The Neumann gap of a polyomino of 19 squares

· A B · · · · ·
· · C D E · · ·
F G H I J · · ·
K L · M N O P Q
R S · · · · · ·

With ∂ψ/∂n = 0 on the boundary of these 19 unit squares, the continuum −∇² has λ₁ = 0. Bound λ₂. Where does the comparison with a graph lose?

Bounds are rounded outwards (lower ones down, upper ones up). Widths come from the printed bounds.

Let m be the mean of ψ on a square. Over adjacent pairs, Σ(m − m′)² ≤ ∫|∇ψ|², and the variance within the squares is at most ∫|∇ψ|²/π². Adding the variances between and within them gives 1/λ₂ ≤ 1/a + 1/π², where a is the gap of the squares' graph Laplacian.

Dropping DI, EJ, KL, MN and RS leaves a tree. Join every pair of squares by its path. By Cauchy–Schwarz, 19/a is at most the largest total length of the paths through one link.

link | smaller side | sizes | each side's summed distances to it | total length
HI | IJMNOPQ | 7, 12 | 16, 26 | 7×12 + 12×16 + 7×26 = 458
IJ | JNOPQ | 5, 14 | 10, 39 | 5×14 + 14×10 + 5×39 = 405
GH | FGKLRS | 6, 13 | 9, 34 | 6×13 + 13×9 + 6×34 = 399
JN | NOPQ | 4, 15 | 6, 53 | 4×15 + 15×6 + 4×53 = 362
CH | ABCDE | 5, 14 | 6, 38 | 5×14 + 14×6 + 5×38 = 344
NO | OPQ | 3, 16 | 3, 68 | 3×16 + 16×3 + 3×68 = 300
FG | FKR | 3, 16 | 3, 50 | 3×16 + 16×3 + 3×50 = 246
OP | PQ | 2, 17 | 1, 84 | 2×17 + 17×1 + 2×84 = 219
FK | KR | 2, 17 | 1, 66 | 2×17 + 17×1 + 2×66 = 183
BC | AB | 2, 17 | 1, 55 | 2×17 + 17×1 + 2×55 = 161
CD | DE | 2, 17 | 1, 55 | 2×17 + 17×1 + 2×55 = 161
GL | LS | 2, 17 | 1, 53 | 2×17 + 17×1 + 2×53 = 157
PQ | Q | 1, 18 | 0, 101 | 18 + 101 = 119
KR | R | 1, 18 | 0, 83 | 18 + 83 = 101
AB | A | 1, 18 | 0, 72 | 18 + 72 = 90
DE | E | 1, 18 | 0, 72 | 18 + 72 = 90
LS | S | 1, 18 | 0, 70 | 18 + 70 = 88
IM | M | 1, 18 | 0, 53 | 18 + 53 = 71

So a ≥ 19/458 and λ₂ ≥ 0.0413. The full Laplacian has the diagonal (1, 2, 3, 3, 2, 2, 3, 3, 4, 3, 3, 3, 2, 3, 2, 2, 1, 2, 2). With 0.095 taken off it, the pivots are 0.905, 0.800, 1.66, 2.30, 1.47, 1.91, 2.38, 1.68, 2.27, 1.29, 2.21, 1.48, 1.06, −0.225, 6.35, 1.75, 0.333, 1.29, 0.00087. Only N's is negative, so a > 0.095 and λ₂ ≥ 0.0940. From above, try a bilinear ψ with these corner values:

  ·  −1  −1  −1   ·   ·   ·   ·   ·
  ·  −1  −1   0   3   4   ·   ·   ·
−13 −11  −4   0   4   5   ·   ·   ·
−14 −12  −8   2   6  10  17  21  22
−15 −14 −14   5   7  12  17  21  22
−15 −15 −15   ·   ·   ·   ·   ·   ·

Summed from A to S, ∫|∇ψ|² = (0 + 4 + 60 + 76 + 12 + 30 + 228 + 336 + 120 + 120 + 28 + 136 + 82 + 136 + 226 + 96 + 6 + 4 + 6)/6 = 853/3, ∫ψ² = (36 + 22 + 84 + 148 + 582 + 5640 + 2868 + 384 + 384 + 1464 + 6820 + 5248 + 940 + 2824 + 7168 + 13044 + 16644 + 7834 + 7572)/36 = 39853/18 and ∫ψ = 3/2. Without its mean, ψ gives λ₂ ≤ 0.129. On triangles of diameter h, Crouzeix–Raviart elements with Liu's correction, and conforming linear ones, give these lower and upper bounds:

h | edges | lower | upper | width/upper | time
1 | 129 | 0.104 | 0.131 | 21% | 10 ms
1/2 | 486 | 0.111 | 0.122 | 9.0% | 30 ms
1/4 | 1884 | 0.1141 | 0.1184 | 3.6% | 60 ms
1/8 | 7416 | 0.1153 | 0.1171 | 1.5% | 0.4 s (also bounding λ₃ to λ₆)

Test each step on an accurate normalized trial state, of energy 0.1162 (uncertified). Its Σ(m − m′)² is 0.0966, which is 83% of that energy. Its means carry 99.1% of the norm, and their Rayleigh quotient on the graph is 0.0975, against a ≈ 0.0951. The largest jumps in m are 0.15 at GH, 0.12 at HI, 0.11 at NO and 0.095 at OP.